Casimir bounds for a Heisenberg magnet on a graph of nine sites and eleven bonds

Site i has spin sᵢ and spin vector Sᵢ (ħ = 1). Enclose the lowest eigenvalue E₀ of
  (a) H = S₁·S₂ + S₁·S₃ + S₂·S₄ + S₃·S₄ + S₃·S₅ + S₄·S₆ + S₅·S₆ + S₅·S₇ + S₆·S₈ + S₆·S₉ + S₇·S₉, with spin 1/2 on sites 1, 2, 5, 7, 8 and 9; 5/2 on sites 3, 4 and 6
  (b) H = S₁·S₂ + 2S₁·S₃ + 2S₂·S₄ + 2S₃·S₄ + S₃·S₅ + S₄·S₆ + S₅·S₆ + S₅·S₇ + S₆·S₈ + S₆·S₉ + 2S₇·S₉, with all spins 1/2
  (c) H = S₁·S₂ + S₁·S₃ + S₂·S₄ + S₃·S₄ + S₃·S₅ + S₄·S₆ + S₅·S₆ + S₅·S₇ + S₆·S₈ + S₆·S₉ + S₇·S₉, with all spins 1/2

Bounds are rounded outwards (lower ones down, upper ones up). Percentages come from the rounded numbers as printed.

(a) Giving each term its own lowest eigenvalue, E₀ ≥ −121/4. Larger blocks can do better, and the addition of angular momenta solves some of them.

If the spins of two groups of sites add up to p ≥ q, the scalar product of their spin vectors is at least −q(p + 1). Allowing stars (a site with some of its neighbours), write H as the sum of the left sides in
  S₆·S₈ ≥ −(1/2)·(7/2) = −7/4
  S₁·(S₂ + S₃) ≥ −(1/2)·4 = −2
  S₄·(S₂ + S₃ + S₆) ≥ −(5/2)·(13/2) = −65/4
  S₅·(S₃ + S₆ + S₇) ≥ −(1/2)·(13/2) = −13/4
  S₉·(S₆ + S₇) ≥ −2
So E₀ ≥ −101/4 = −25.25. Allowing bipartite blocks (two groups with every bond between them) gains nothing.

For an upper bound, take the state with
  S₁ + S₄ + S₅ + S₈ (spin 4) and S₂ + S₃ + S₆ (spin 11/2) coupled to spin 3/2 down, with scalar product −26 and ⟨S₁ᶻ⟩ = ⟨S₅ᶻ⟩ = ⟨S₈ᶻ⟩ = 3/10, ⟨S₂ᶻ⟩ = −39/110, ⟨S₃ᶻ⟩ = ⟨S₆ᶻ⟩ = −39/22, ⟨S₄ᶻ⟩ = 3/2
  S₇ᶻ = −1/2, S₉ᶻ = 1/2
In a group of sites at its largest spin p, Sᵢ acts as sᵢ/p times the group's spin, and an inner bond gives sᵢsⱼ. The moments follow from a rule: if spins p and q are coupled to total spin S with Sᶻ = S, the first has the mean z component [S(S+1) + p(p+1) − q(q+1)]/(2S + 2). A bond between separate factors of the state gives ⟨Sᵢᶻ⟩⟨Sⱼᶻ⟩. This gives ⟨H⟩ = −13/44 − 65/44 − 65/44 − 325/44 − 65/44 − 325/44 − 65/44 + (3/10)·(−1/2) − 65/44 + (−39/22)·(1/2) + (−1/2)·(1/2) = −5223/220 ≤ −23.7409.

Hence −25.25 ≤ E₀ ≤ −23.7409, a gap of 6.4% of the trial energy's depth below the spectrum's mean (at 0). Numerically (uncertified) E₀ ≈ −24.8011, so the upper bound has 70% of the slack.

(b) Term by term, E₀ ≥ −45/4.

Allowing stars, write H as the sum of the left sides in
  S₁·S₃ ≥ −(1/2)·(3/2) = −3/4
  S₇·S₉ ≥ −3/4
  S₂·(S₁ + S₄) ≥ −(1/2)·2 = −1
  S₃·(S₁ + S₄ + S₅) ≥ −(1/2)·(5/2) = −5/4
  S₄·(S₂ + S₃) ≥ −1
  S₆·(S₄ + S₅ + S₈ + S₉) ≥ −(1/2)·3 = −3/2
  S₇·(S₅ + S₉) ≥ −1
The shared terms add up: 1 + 1 = 2 for S₁·S₃, S₇·S₉, S₂·S₄, S₃·S₄. So E₀ ≥ −29/4 = −7.25. Allowing bipartite blocks gains nothing.

For an upper bound, take 2a + 3b + 2c + d, where a = (1,2)(3,4)(5,6)(7,9), b = (1,3)(2,4)(5,6)(7,9), c = (1,3)(2,4)(5,7)(6,9), d = (1,2)(3,5)(4,6)(7,9) are products of singlets (↑↓ − ↓↑)/√2, with the free spin up. Between two of them, Sᵢ·Sⱼ is −3/4 or 3/4 times the overlap if their bonds link i to j in an odd or even number of steps, and otherwise 0. So
  ⟨a|H|a⟩ = (3/4)(−1 − 2 − 1 − 2) = −9/2
  ⟨a|b⟩ = 1/2, ⟨a|H|b⟩ = (3/8)(−1 − 2 − 2 − 2 − 1 − 2) = −15/4
  ⟨a|c⟩ = 1/4, ⟨a|H|c⟩ = (3/16)(−1 − 2 − 2 − 2 − 1 − 1 − 1 − 2) = −9/4
  ⟨a|d⟩ = 1/2, ⟨a|H|d⟩ = (3/8)(−1 − 2 − 1 − 1 − 1 − 2) = −3
  ⟨b|H|b⟩ = (3/4)(−2 − 2 − 1 − 2) = −21/4
  ⟨b|c⟩ = 1/2, ⟨b|H|c⟩ = (3/8)(−2 − 2 − 1 − 1 − 1 − 2) = −27/8
  ⟨b|d⟩ = 1/4, ⟨b|H|d⟩ = (3/16)(−1 − 2 − 2 − 2 − 1 − 1 − 1 − 2) = −9/4
  ⟨c|H|c⟩ = (3/4)(−2 − 2 − 1 − 1) = −9/2
  ⟨c|d⟩ = 1/8, ⟨c|H|d⟩ = (3/32)(−1 − 2 − 2 − 2 − 1 − 1 − 1 − 1 − 1 − 2) = −21/16
  ⟨d|H|d⟩ = (3/4)(−1 − 1 − 1 − 2) = −15/4
and ⟨H⟩ = [4·(−9/2) + 12·(−15/4) + 8·(−9/4) + 4·(−3) + 9·(−21/4) + 12·(−27/8) + 6·(−9/4) + 4·(−9/2) + 4·(−21/16) − 15/4]/[4 + 12·(1/2) + 8·(1/4) + 4·(1/2) + 9 + 12·(1/2) + 6·(1/4) + 4 + 4·(1/8) + 1] = −295/48 ≤ −6.1458.

Hence −7.25 ≤ E₀ ≤ −6.1458, a gap of 18% of the trial energy's depth below the spectrum's mean (at 0). Numerically E₀ ≈ −6.5113, so the lower bound has 67% of the slack.

(c) Term by term, E₀ ≥ −33/4.

Allowing stars, write H as the sum of the left sides in
  S₂·(S₁ + S₄) ≥ −1
  S₃·(S₁ + S₄ + S₅) ≥ −5/4
  S₆·(S₄ + S₅ + S₈ + S₉) ≥ −3/2
  S₇·(S₅ + S₉) ≥ −1
So E₀ ≥ −19/4 = −4.75. Allowing bipartite blocks gains nothing.

For an upper bound, take 3a + 3b + 3c − 2d, where a = (1,2)(3,4)(5,7)(6,9), b = (1,2)(3,5)(4,6)(7,9), c = (1,3)(2,4)(5,6)(7,9), d = (1,2)(3,4)(6,8)(7,9). So
  ⟨a|H|a⟩ = (3/4)(−1 − 1 − 1 − 1) = −3
  ⟨a|b⟩ = 1/4, ⟨a|H|b⟩ = (3/16)(−1 − 1 − 1 − 1 − 1 − 1 − 1 − 1) = −3/2
  ⟨a|c⟩ = 1/4, ⟨a|H|c⟩ = (3/16)(−1 − 1 − 1 − 1 − 1 − 1 − 1 − 1) = −3/2
  ⟨a|d⟩ = −1/4, ⟨a|H|d⟩ = (−3/16)(−1 − 1 − 1 − 1 − 1 − 1 − 1) = 21/16
  ⟨b|H|b⟩ = (3/4)(−1 − 1 − 1 − 1) = −3
  ⟨b|c⟩ = 1/4, ⟨b|H|c⟩ = (3/16)(−1 − 1 − 1 − 1 − 1 − 1 − 1 − 1) = −3/2
  ⟨b|d⟩ = −1/4, ⟨b|H|d⟩ = (−3/16)(−1 − 1 − 1 − 1 − 1 − 1 − 1) = 21/16
  ⟨c|H|c⟩ = (3/4)(−1 − 1 − 1 − 1) = −3
  ⟨c|d⟩ = −1/4, ⟨c|H|d⟩ = (−3/16)(−1 − 1 − 1 − 1 − 1 − 1 − 1) = 21/16
  ⟨d|H|d⟩ = (3/4)(−1 − 1 − 1 − 1) = −3
and ⟨H⟩ = [9·(−3) + 18·(−3/2) + 18·(−3/2) − 12·(21/16) + 9·(−3) + 18·(−3/2) − 12·(21/16) + 9·(−3) − 12·(21/16) + 4·(−3)]/[9 + 18·(1/4) + 18·(1/4) − 12·(−1/4) + 9 + 18·(1/4) − 12·(−1/4) + 9 − 12·(−1/4) + 4] = −885/214 ≤ −4.1355.

Hence −4.75 ≤ E₀ ≤ −4.1355, a gap of 15% of the trial energy's depth below the spectrum's mean (at 0). Numerically E₀ ≈ −4.4856, so the upper bound has 57% of the slack.